Ising wheel of seven spins with a mode that stretches one bond and shortens another

With Pauli matrices X, Y, Z, and no cut-off on the quanta, whose energy is the unit,
H = h + a†a + gV(a + a†), g = 0.5,
h = X₁ + X₂ + X₃ + X₄ + X₅ + X₆ + X₇ + 0.5(Z₁Z₂ + Z₁Z₃ + Z₁Z₄ + Z₁Z₅ + Z₁Z₆ + Z₁Z₇ + Z₂Z₃ + Z₂Z₇ + Z₃Z₄ + Z₄Z₅ + Z₅Z₆ + Z₆Z₇),
V = −Z₁Z₂ + Z₆Z₇.
Enclose the lowest energy E.

Bounds are rounded outwards (lower ones down, upper ones up). Gaps come from the printed numbers.

h has the lowest level −7.576. With |A|² = A†A, dropping |a + gV|² leaves h − 0.25V² ≥ −8.084, where
V² = 2 − 2Z₁Z₂Z₆Z₇.
The bound ignores the commutators
C = [h, V] = 2i(Y₁Z₂ + Z₁Y₂ − Y₆Z₇ − Z₆Y₇),
D = [V, C] = −4(X₁ + X₂ + X₆ + X₇),
C†C = 16 + 8(X₁X₂ + X₆X₇) − 8(Y₁Z₂Y₆Z₇ + Y₁Z₂Z₆Y₇ + Z₁Y₂Y₆Z₇ + Z₁Y₂Z₆Y₇).

Eigenstates have ⟨[H, Va]⟩ = ⟨(C − V)a − gV²⟩ = 0. Adding cg times this and its adjoint turns the square into |a + g(1 − c)V − gcC|², and leaves h − g²[(1 + c²)V² − c(1 − c)D + c²C†C]. Its lowest level, a lower bound on E for any c, is at least −7.926 at c = 0.05, −7.824 at 0.1, −7.779 at 0.15, −7.793 at 0.2 and −7.870 at 0.25 (near the best of eleven values tried, 70 ms in all). For c = 0.15 the operator is
h − 0.255625V² + 0.031875D − 0.005625C†C = −0.60125 + 0.8725(X₁ + X₂ + X₆ + X₇) + X₃ + X₄ + X₅ − 0.045(X₁X₂ + X₆X₇) + 0.5(Z₁Z₂ + Z₁Z₃ + Z₁Z₄ + Z₁Z₅ + Z₁Z₆ + Z₁Z₇ + Z₂Z₃ + Z₂Z₇ + Z₃Z₄ + Z₄Z₅ + Z₅Z₆ + Z₆Z₇) + 0.045(Y₁Z₂Y₆Z₇ + Y₁Z₂Z₆Y₇ + Z₁Y₂Y₆Z₇ + Z₁Y₂Z₆Y₇) + 0.51125Z₁Z₂Z₆Z₇.

The adiabatic bound works with the coordinate q = (a + a†)/2 instead. The zero-point energy of an oscillator of frequency κ gives a†a ≥ (1 − κ²)q² − (1 − κ)/2, and what is left can be minimized at each q. The lowest level of h + qV is concave in q, so it lies above its chords, and its slope is at most 2 in size. At q = −1.2, −1, …, 1.2 it is at least −8.145, −7.965, −7.816, −7.7, −7.62, −7.579, −7.576, −7.614, −7.69, −7.805, −7.957, −8.142, −8.357. With κ = 0.6 the worst piece is −7.538 − 0.38q + 0.64q² − 0.2, at q ≈ 0.297, so E ≥ −7.795. A finer and wider grid gives −7.774 at κ = 0.65, and a coherent state at q = 0.1 gives E ≤ −7.579.

Ritz gives −7.675 with 1 quantum, −7.6888 with 2 and −7.691570 with 4. From below, E ≥ x if every 128×128 pivot Fₙ = h + n − x − (n + 1)g²VFₙ₊₁⁻¹V is positive, where a completed square shows Fₙ ≥ n/2 for large n. With that and Ritz at 17 quanta, E is in [−7.6916140, −7.6916139] (0.5 s). Relative to the shift from h's level (≈ 0.116) the gaps are 338% (square), 75% (commutator) and 71% (adiabatic).

uncertified means | h | V² | D | C†C
lowest level at c = 0 | −7.54 | 2.18 | 14.89 | 27.27
at c = 0.15 | −7.55 | 2.12 | 14.77 | 28.01
Ritz state, with ⟨a†a⟩ ≈ 0.051 | −7.47 | 2.03 | 14.46 | 30.60

As g varies, with the lower bounds on the left:
g | square | commutator (c) | adiabatic (κ) | E | coherent state
0.125 | −7.606 | −7.588 (0.15) | −7.595 (0.97) | [−7.583, −7.582] | −7.575
0.25 | −7.696 | −7.623 (0.15) | −7.632 (0.92) | [−7.602, −7.601] | −7.576
0.375 | −7.853 | −7.684 (0.15) | −7.688 (0.82) | [−7.637, −7.636] | −7.577
0.5 | −8.084 | −7.779 (0.15) | −7.774 (0.65) | [−7.692, −7.691] | −7.579
0.75 | −8.820 | −8.126 (0.15) | −8.171 (0.2) | [−7.940, −7.939] | −7.727
1 | −10.019 | −9.156 (0.1) | −9.440 (0.05) | [−9.003, −9.002] | −8.954